Zero-point energy of HHgBr with the exact kinetic energy

In HHgBr, let ρ₁ and ρ₂ be the vectors from the central Hg to H and Br, in units of 1.617 and 2.448 Å, and θ the angle between them. Put uᵢ = 1/|ρᵢ|, zᵢ = 1 − uᵢ and d = cos θ + 1. With the commonest isotopes and the centre of mass removed, in cm⁻¹,

H = −6.397∇₁² − 0.03564∇₂² − (0.1787∇₁ + 0.118∇₂)² + V₁ + V₂ + (6.397u₁² + 0.03564u₂²)(3070d + 150d²) + W,
V₁ = 166000z₁² − 47000z₁³ + 20000z₁⁶,
V₂ = 286000z₂² − 470000z₂³ + 40000000z₂⁶,
W = 5800z₁z₂.

The potential was fitted to B3LYP/def2-TZVPP gradients near equilibrium, except for the sixth powers, which were added to keep each Vᵢ above most of its quadratic term. The rounded numbers define H. Bound the lowest of its levels E₀ ≤ E₁ ≤ … with zero angular momentum. All claims are about this model, not about experiment.

Bounds, including any figure marked "at least", are rounded outwards (lower ones down, upper ones up), and the coefficients of inequalities in the safe direction. Gaps and percentages come from the printed bounds.

Three steps lead to a solvable operator below H. The term with the sum of gradients is the central Hg atom's kinetic energy, which is nonnegative and is dropped. By Sturm's theorem V₁ ≥ 136000z₁² and V₂ ≥ 235000z₂². And completing squares, 5800z₁z₂ ≥ −691z₁² − 12200z₂².

At zero angular momentum ψ depends only on the lengths ρᵢ and on c = cos θ, and on ρ₁ρ₂ψ each −∇ᵢ² acts as −∂²/∂ρᵢ² + uᵢ²L², with L² = −∂_c(1 − c²)∂_c. What is left therefore separates, since both bonds see the same angular operator L² + 3070d + 150d². Its lowest levels λ are at least 77.9 and 233.9, as found in Legendre polynomials with the potential among high degrees replaced by its minimum.

Each bond is then a Kratzer problem k(−∂²/∂ρ² + λu²) + Dz², with levels D(1 − g/n²) for g = D/k and n = v + ½ + √(g + λ + ¼), v = 0, 1, …. For Hg–H, k = 6.397 and D = 136000 − 691 = 135309, so g ≈ 21151.9 and the lowest has n − √g ≈ 0.768425 and an energy of at least 1418.57. For Hg–Br, k = 0.03564 and D = 235000 − 12200 = 222800, so g ≈ 6251400 and the lowest has n − √g ≈ 0.515628 and an energy of at least 91.86. Adding the two bonds' energies at the same λ, for quanta (v₁, v₂, angular), gives E₀ ≥ 1510.43 from (0, 0, 0), E₁ ≥ 1688.43 from (0, 1, 0), E₂ ≥ 1866.22 from (0, 2, 0) and E₃ ≥ 2043.8 from (0, 3, 0) (100 ms).

That bound on E₀ is 134.1 under the best upper bound below, or 8.2% of E₀. In the best trial state below (uncertified), the central atom's kinetic energy accounts for 22.4 of it, the lowered stretching curves for 102.2 and the cross terms for 4.7; the other 4.8 is gained by relaxing the state.

Temple's inequality needs a bound on E₁ above E₀ ≈ 1644.5, and 1688.43 leaves a margin of only 44. Call the separable operator H₀. The levels of H₀ + t(H − H₀) rise with t, so a lower bound at one t holds at all larger t, and for H. If at some t a level's Ritz value is under the known bound on the next, Lehmann's method bounds that level and all lower ones from below. Starting from the separable state (0, 2, 0), with 520 functions (26 s):

t | known | Ritz value of the level beneath, at this t | new bounds
0.86 | E₂ ≥ 1866.22 | 1855.0 | E₁ ≥ 1854.9

Now take ρ₁^161.7 exp(−161ρ₁) ρ₂^2403.3 exp(−2402ρ₂) (1 − cos θ)^78 times a polynomial in ρ₁, ρ₂ and cos θ. All integrals are rational multiples of its norm (3.1 s). The Ritz energy ε is an upper bound, and with E₁ ≥ 1854.9 and the variance σ², Temple's lower bound is ε − σ²/(1854.9 − ε), provided that the denominator is positive.

degree | functions | ε | σ² | Temple's bound | gap/E₀
0 | 1 | 1644.9 | 869.6 | 1640.6 | 0.26%
2 | 10 | 1644.6 | 374.4 | 1642.7 | 0.12%
4 | 35 | 1644.5053 | 1.164 | 1644.4997 | 0.00034%
6 | 84 | 1644.50517 | 0.007231 | 1644.50512 | 3.0×10⁻⁶%
8 | 165 | 1644.50517 | 6.983×10⁻⁵ | 1644.50516 | 6.1×10⁻⁷%

So 1644.50516 ≤ E₀ ≤ 1644.50517 for HHgBr. The harmonic frequencies of this H are 2066.0, 507.5, 507.5 and 237.9, and half their sum, 1659.45, is too high by at least 14. The best state has ⟨z₁⟩ = 0.0105, ⟨z₂⟩ = 0.000837 and ⟨d⟩ = 0.013, uncertified.

Gaps and ratios use the printed bounds unless stated. Intermediate decimals and uncertified values are each rounded from full precision, but the half sum and the gain from relaxing use the printed ones. The final lower bound is the row of degree 8.